XY triangular-lattice fragment of six spins with a mode that stretches two bonds

With Pauli matrices X, Y, Z, and no cut-off on the quanta, whose energy is the unit,
H = h + a†a + gV(a + a†), g = 0.3,
h = X₁X₂ + Y₁Y₂ + X₂X₃ + Y₂Y₃ + X₃X₄ + Y₃Y₄ + X₃X₆ + Y₃Y₆ + X₄X₅ + Y₄Y₅ + X₄X₆ + Y₄Y₆ + X₅X₆ + Y₅Y₆,
V = X₁X₂ + Y₁Y₂ + X₄X₆ + Y₄Y₆.
Enclose the lowest energy E.

Bounds are rounded outwards (lower ones down, upper ones up). Gaps come from the printed numbers.

h has the lowest level −7.183. With |A|² = A†A, dropping |a + gV|² leaves h − 0.09V² ≥ −7.392, where
V² = 4 − 2(Z₁Z₂ + Z₄Z₆) + 2(X₁X₂X₄X₆ + X₁X₂Y₄Y₆ + Y₁Y₂X₄X₆ + Y₁Y₂Y₄Y₆).
The bound ignores the commutators
C = [h, V] = −2i(X₁Z₂Y₃ − Y₁Z₂X₃ − X₃Y₄Z₆ − X₃Z₄Y₆ + Y₃X₄Z₆ + Y₃Z₄X₆ + X₄Y₅Z₆ − Y₄X₅Z₆ − Z₄X₅Y₆ + Z₄Y₅X₆),
D = [V, C] = −4(X₂X₃ + Y₂Y₃ + X₃X₄ + Y₃Y₄ + X₃X₆ + Y₃Y₆ + X₄X₅ + Y₄Y₅ + X₅X₆ + Y₅Y₆),
C†C = 40 − 8(Z₁Z₃ + Z₃Z₄ + Z₃Z₆ + Z₄Z₅ + Z₅Z₆) + 16(X₃X₅ + Y₃Y₅ + X₄X₆ + Y₄Y₆) + 8(X₁Z₂X₄Z₆ + X₁Z₂Z₄X₆ + Y₁Z₂Y₄Z₆ + Y₁Z₂Z₄Y₆ + X₃X₄Y₅Y₆ + X₃Y₄Y₅X₆ + Y₃X₄X₅Y₆ + Y₃Y₄X₅X₆) + 16(X₃X₄X₅X₆ + Y₃Y₄Y₅Y₆) + 8(X₁Z₂Y₃X₄Y₅Z₆ − X₁Z₂Y₃Y₄X₅Z₆ − X₁Z₂Y₃Z₄X₅Y₆ + X₁Z₂Y₃Z₄Y₅X₆ − Y₁Z₂X₃X₄Y₅Z₆ + Y₁Z₂X₃Y₄X₅Z₆ + Y₁Z₂X₃Z₄X₅Y₆ − Y₁Z₂X₃Z₄Y₅X₆).

Eigenstates have ⟨[H, Va]⟩ = ⟨(C − V)a − gV²⟩ = 0. Adding cg times this and its adjoint turns the square into |a + g(1 − c)V − gcC|², and leaves h − g²[(1 + c²)V² − c(1 − c)D + c²C†C]. Its lowest level, a lower bound on E for any c, is at least −7.338 at c = 0.03, −7.316 at 0.05, −7.312 at 0.1, −7.379 at 0.15 and −7.518 at 0.2 (near the best of eleven values tried, 20 ms in all). For c = 0.1 the operator is
h − 0.0909V² + 0.0081D − 0.0009C†C = −0.3996 + X₁X₂ + Y₁Y₂ + 0.1818(Z₁Z₂ + Z₄Z₆) + 0.0072(Z₁Z₃ + Z₃Z₄ + Z₃Z₆ + Z₄Z₅ + Z₅Z₆) + 0.9676(X₂X₃ + Y₂Y₃ + X₃X₄ + Y₃Y₄ + X₃X₆ + Y₃Y₆ + X₄X₅ + Y₄Y₅ + X₅X₆ + Y₅Y₆) − 0.0144(X₃X₅ + Y₃Y₅) + 0.9856(X₄X₆ + Y₄Y₆) − 0.1818(X₁X₂X₄X₆ + X₁X₂Y₄Y₆ + Y₁Y₂X₄X₆ + Y₁Y₂Y₄Y₆) − 0.0072(X₁Z₂X₄Z₆ + X₁Z₂Z₄X₆ + Y₁Z₂Y₄Z₆ + Y₁Z₂Z₄Y₆ + X₃X₄Y₅Y₆ + X₃Y₄Y₅X₆ + Y₃X₄X₅Y₆ + Y₃Y₄X₅X₆) − 0.0144(X₃X₄X₅X₆ + Y₃Y₄Y₅Y₆) − 0.0072(X₁Z₂Y₃X₄Y₅Z₆ − X₁Z₂Y₃Y₄X₅Z₆ − X₁Z₂Y₃Z₄X₅Y₆ + X₁Z₂Y₃Z₄Y₅X₆ − Y₁Z₂X₃X₄Y₅Z₆ + Y₁Z₂X₃Y₄X₅Z₆ + Y₁Z₂X₃Z₄X₅Y₆ − Y₁Z₂X₃Z₄Y₅X₆).

The adiabatic bound works with the coordinate q = (a + a†)/2 instead. The zero-point energy of an oscillator of frequency κ gives a†a ≥ (1 − κ²)q² − (1 − κ)/2, and what is left can be minimized at each q. The lowest level of h + 0.6qV is concave in q, so it lies above its chords, and its slope is at most 2.4 in size. At q = −1.4, −1.2, …, 1.4 it is at least −6.506, −6.58, −6.663, −6.754, −6.852, −6.957, −7.068, −7.183, −7.304, −7.429, −7.559, −7.692, −7.829, −7.969, −8.113. With κ = 0.65 the worst piece is −7.169 − 0.65q + 0.5775q² − 0.175, at q ≈ 0.563, so E ≥ −7.527. A finer and wider grid gives −7.526 at κ = 0.7, and a coherent state at q = 0.3 gives E ≤ −7.275.

Ritz gives −7.276 with 1 quantum, −7.28708 with 2 and −7.2878888 with 4. From below, E ≥ x if every 64×64 pivot Fₙ = h + n − x − (n + 1)g²VFₙ₊₁⁻¹V is positive, where a completed square shows Fₙ ≥ n/2 for large n. With that and Ritz at 17 quanta, E is in [−7.2878907, −7.2878906] (90 ms). Relative to the shift from h's level (≈ 0.105) the gaps are 99% (square), 23% (commutator) and 227% (adiabatic).

uncertified means | h | V² | D | C†C
lowest level at c = 0 | −7.18 | 2.34 | 24.67 | 129.85
at c = 0.1 | −7.18 | 2.35 | 24.59 | 130.53
Ritz state, with ⟨a†a⟩ ≈ 0.099 | −7.17 | 2.35 | 24.52 | 131.21

As g varies, with the lower bounds on the left:
g | square | commutator (c) | adiabatic (κ) | E | coherent state
0.075 | −7.196 | −7.191 (0.1) | −7.260 (0.92) | [−7.190, −7.189] | −7.188
0.15 | −7.235 | −7.215 (0.1) | −7.342 (0.85) | [−7.209, −7.208] | −7.205
0.225 | −7.300 | −7.255 (0.1) | −7.430 (0.75) | [−7.241, −7.240] | −7.233
0.3 | −7.392 | −7.312 (0.1) | −7.526 (0.7) | [−7.288, −7.287] | −7.275
0.45 | −7.675 | −7.655 (0.05) | −8.093 (0.1) | [−7.622, −7.621] | −7.610
0.6 | −10.071 | −10.052 (0.05) | −10.505 (0.05) | [−10.021, −10.020] | −10.013